A one-dimensional mixture of two Bose gases and one Fermi gas with contact repulsion

Spinless particles fill an infinite line, with ħ = 1, total density 1 and pair potentials λc δ(x − x′). We bound the ground-state energy per particle, E, at λ = 0.02, 0.1, 1 and 2.

Species | Density | Mass | c with A | c with B | c with C
A (boson) | 0.1 | 1 | 4 | 1 | 0
B (boson) | 0.6 | 2 | 1 | 4 | 1
C (fermion) | 0.3 | 2 | 0 | 1 | –

Bounds on E and e(γ) are rounded outwards (lower ones down, upper ones up). Gaps come from the printed numbers.

A Lieb–Liniger gas of density n, inverse mass μ and coupling g has the energy density μn³e(γ)/2, with γ = g/(μn). Here e rises from γ at weak coupling to π²/3, and is enclosed from its integral equation, at the unrounded γ. The lowest state of any symmetry is bosonic, so this is a lower bound for any set of species that share μ and g. Split H into such pieces, where the μ's of those that hold a species add to at most its 1/mass, and the g's of those that hold a pair to at most its λc. The pieces' energies add to a lower bound. Like fermions never meet, so their coupling counts as ∞.

λ | Piece | n | μ | g | γ | e(γ) ≥ | Energy
0.02 | AB | 0.7 | 0.18 | 0.02 | 0.159 | 0.13351 | 0.004121
0.02 | BC | 0.9 | 0.025 | 0.02 | 0.889 | 0.58352 | 0.005317
0.02 | A | 0.1 | 0.82 | 0.06 | 0.732 | 0.50024 | 0.000205
0.02 | B | 0.6 | 0.295 | 0.04 | 0.226 | 0.18368 | 0.005852
0.02 | C | 0.3 | 0.475 | ∞ | ∞ | 3.2898 | 0.021096
So E ≥ 0.03659.
0.1 | AB | 0.7 | 0.16 | 0.1 | 0.893 | 0.5855 | 0.01607
0.1 | BC | 0.9 | 0.095 | 0.1 | 1.17 | 0.7194 | 0.02491
0.1 | A | 0.1 | 0.84 | 0.3 | 3.57 | 1.491 | 0.00063
0.1 | B | 0.6 | 0.245 | 0.2 | 1.36 | 0.8040 | 0.02127
0.1 | C | 0.3 | 0.405 | ∞ | ∞ | 3.289 | 0.01798
So E ≥ 0.0808.
1 | AB | 0.7 | 0.15 | 1 | 9.52 | 2.275 | 0.0585
1 | BC | 0.9 | 0.24 | 1 | 4.63 | 1.705 | 0.1492
1 | A | 0.1 | 0.85 | 3 | 35.3 | 2.947 | 0.0013
1 | B | 0.6 | 0.11 | 2 | 30.3 | 2.896 | 0.0344
1 | C | 0.3 | 0.26 | ∞ | ∞ | 3.289 | 0.0115
So E ≥ 0.254.
2 | AB | 0.7 | 0.16 | 2 | 17.9 | 2.667 | 0.0732
2 | BC | 0.9 | 0.34 | 2 | 6.54 | 1.987 | 0.2462
2 | A | 0.1 | 0.84 | 6 | 71.4 | 3.113 | 0.0013
2 | C | 0.3 | 0.16 | ∞ | ∞ | 3.289 | 0.0071
So E ≥ 0.327. Unused coupling: BB 4.

From above, a group of species shares one Lieb–Liniger wavefunction, with μ averaged over its particles and g over its pairs. Groups that overlap are independent, and add the mean field λc n n′ for each two of their species. Separate domains divide the line; n is then the density inside one, and its energy is weighted by its share.

λ | Group | Domain (share) | n | μ | g | γ | e(γ) ≤ | Energy
0.02 | A | 1 (1) | 0.1 | 1 | 0.08 | 0.800 | 0.53715 | 0.000269
0.02 | B | 1 (1) | 0.6 | 0.5 | 0.08 | 0.267 | 0.21282 | 0.011492
0.02 | C | 1 (1) | 0.3 | 0.5 | ∞ | ∞ | 3.2899 | 0.022207
Mean field adds 0.004800, so E ≤ 0.03877.
0.1 | A | 1 (1) | 0.1 | 1 | 0.4 | 4.00 | 1.585 | 0.00079
0.1 | B | 1 (1) | 0.6 | 0.5 | 0.4 | 1.33 | 0.7925 | 0.04280
0.1 | C | 1 (1) | 0.3 | 0.5 | ∞ | ∞ | 3.290 | 0.02221
Mean field adds 0.02400, so E ≤ 0.0898.
1 | A | 1 (1) | 0.1 | 1 | 4 | 40.0 | 2.985 | 0.0015
1 | B | 1 (1) | 0.6 | 0.5 | 4 | 13.3 | 2.502 | 0.1351
1 | C | 1 (1) | 0.3 | 0.5 | ∞ | ∞ | 3.290 | 0.0222
Mean field adds 0.2400, so E ≤ 0.399.
2 | A | 1 (0.36) | 5/18 | 1 | 8 | 28.8 | 2.879 | 0.0111
2 | C | 1 (0.36) | 5/6 | 0.5 | ∞ | ∞ | 3.290 | 0.1714
2 | B | 2 (0.64) | 15/16 | 0.5 | 8 | 17.1 | 2.644 | 0.3486
So E ≤ 0.532.

Method | λ = 0.02 | λ = 0.1 | λ = 1 | λ = 2
E ≥, pieces of one species (0.02 s per λ) | 0.03396 | 0.0657 | 0.158 | 0.177
E ≥, pieces of up to two species (0.05 s) | 0.03659 | 0.0808 | 0.254 | 0.327
E ≥, pieces of up to three species (0.04 s) | 0.03659 | 0.0808 | 0.254 | 0.327
E ≤, all independent | 0.03877 | 0.0898 | 0.399 | 0.658
E ≤, one group | 0.90472 | 0.9048 | 0.905 | 0.905
E ≤, all apart | 0.10237 | 0.2312 | 0.632 | 0.738
E ≤, best grouping | 0.03877 | 0.0898 | 0.399 | 0.532
best gap/upper bound | 5.6% | 10% | 36% | 39%